A strict-correlation bound on the ground state of three electrons hopping on 7 sites of a triangular lattice

A finite lattice model has three spin-polarized electrons, at most one per site. Along two unit vectors at 60°, the sites are A (2,0), B (0,1), C (1,1), D (2,1), E (0,2), F (2,2), G (1,3):

     A
  B C D
   E   F
      G

The Coulomb pair energy 36/r is rounded to w = 36, 21, 18, 14 at squared distances r² = 1, 3, 4, 7. A neutralizing background, −(3/7)Σ_j w_ij, gives the rounded site energies v = A −61, B −60, C −78, D −72, E −64, F −61, G −53. With n_i counting the particles on site i, the Hamiltonian is Ĥ = T + Σ v_i n_i + W, where W is the total repulsion and T hops with amplitude −t = −5 along the bonds AC, AD, BC, BE, CD, CE, DF, FG. E₀ is its lowest eigenvalue.

Bounds are rounded outwards (lower ones down, upper ones up). Gaps come from the printed numbers.

The pair energies are
   B  C  D  E  F  G
A 21 36 36 18 18 14
B    36 18 36 14 14
C       36 36 21 18
D          21 36 21
E             18 21
F                36

Upper bounds. Without hopping, a best configuration (list of occupied sites) is AEF, with repulsion 18 + 18 + 18 = 54 and site energy −186, so E₀ ≤ −132. A trial vector from diagonalizing 35 states gives E₀ ≤ −150.10, with ⟨n⟩ = A 0.47, B 0.45, C 0.32, D 0.38, E 0.40, F 0.55, G 0.43. Gaps are relative to the 18.10 that hopping gains.

Lower bounds. For any potential u, Ĥ = (T + Σ (v_i + u_i) n_i) + (W − Σ u_i n_i). The first part describes free fermions, and is at least the sum of its lowest filled levels, which are rounded down here. The second is classical, and is at least its minimum over the 35 configurations.
1. Take u = 0. The filled levels sum to −85.13 − 73.13 − 64.48 = −222.74. The classical minimum is 49, at ABG. So E₀ ≥ −173.74 (gap 131%).
2. Take u = −v, which leaves bare hopping. The filled levels sum to −13.21 − 7.08 − 3.62 = −23.91. The classical minimum is 54 − 186 = −132, at AEF (tied with BDG). So E₀ ≥ −155.91 (gap 32%).
3. Take the mean field of the trial occupations, Σ_{j≠i} w_ij ⟨n_j⟩, rounded and shifted: u = (3, 1, 25, 19, 8, 3, 0). The filled levels sum to −68.69 − 63.57 − 60.24 = −192.50. The classical minimum is 75 − 44 = 31, at CDG. So E₀ ≥ −161.50 (gap 63%).
4. Maximize over u, which is Kohn–Sham theory with the strictly correlated functional, and round: u = (9, 8, 30, 19, 12, 7, 0). The filled levels sum to −64.44 − 59.87 − 56.22 = −180.53. The classical minimum is 54 − 28 = 26, at AEF (tied with BCF, BDG, CDG and CEF). So E₀ ≥ −154.53 (gap 24%).

Before u is rounded, mixtures of the free ground states and of the classical minima share one density, A 0.40, B 0.42, C 0.29, D 0.46, E 0.42, F 0.54, G 0.46 (uncertified; rounding makes them total 2.99). The determinant of the filled levels is itself a trial state, with energy at most −148.9. The gap of 4.43 has two sources: the trial vector lies 0.81 above step 4's sum of levels and 3.62 above its classical minimum. Eight of the vector's likeliest configurations are
configuration | repulsion W | Σu | W − Σu above its minimum | probability
AEF | 18 + 18 + 18 = 54 | 28 | 0 | 0.139
ABF | 21 + 18 + 14 = 53 | 24 | 3 | 0.113
BDG | 18 + 14 + 21 = 53 | 27 | 0 | 0.109
BDF | 18 + 14 + 36 = 68 | 34 | 8 | 0.064
ABG | 21 + 14 + 14 = 49 | 17 | 6 | 0.063
DEG | 21 + 21 + 21 = 63 | 31 | 6 | 0.061
BCF | 36 + 14 + 21 = 71 | 45 | 0 | 0.059
CEF | 36 + 21 + 18 = 75 | 49 | 0 | 0.057

Changing the hopping, with u optimized anew and each gap relative to that hopping's gain:
t | E₀ ≥, with u = 0 | E₀ ≥, best u | E₀ ≤ | gap
1 | −165.5 | −135.92 | −133.27 | 209%
2 | −166.8 | −140.43 | −136.77 | 77%
5 | −173.8 | −154.53 | −150.10 | 24%
8 | −185.1 | −168.75 | −164.13 | 14%
20 | −239.6 | −225.90 | −221.11 | 5.4%
80 | −525.1 | −512.41 | −507.62 | 1.3%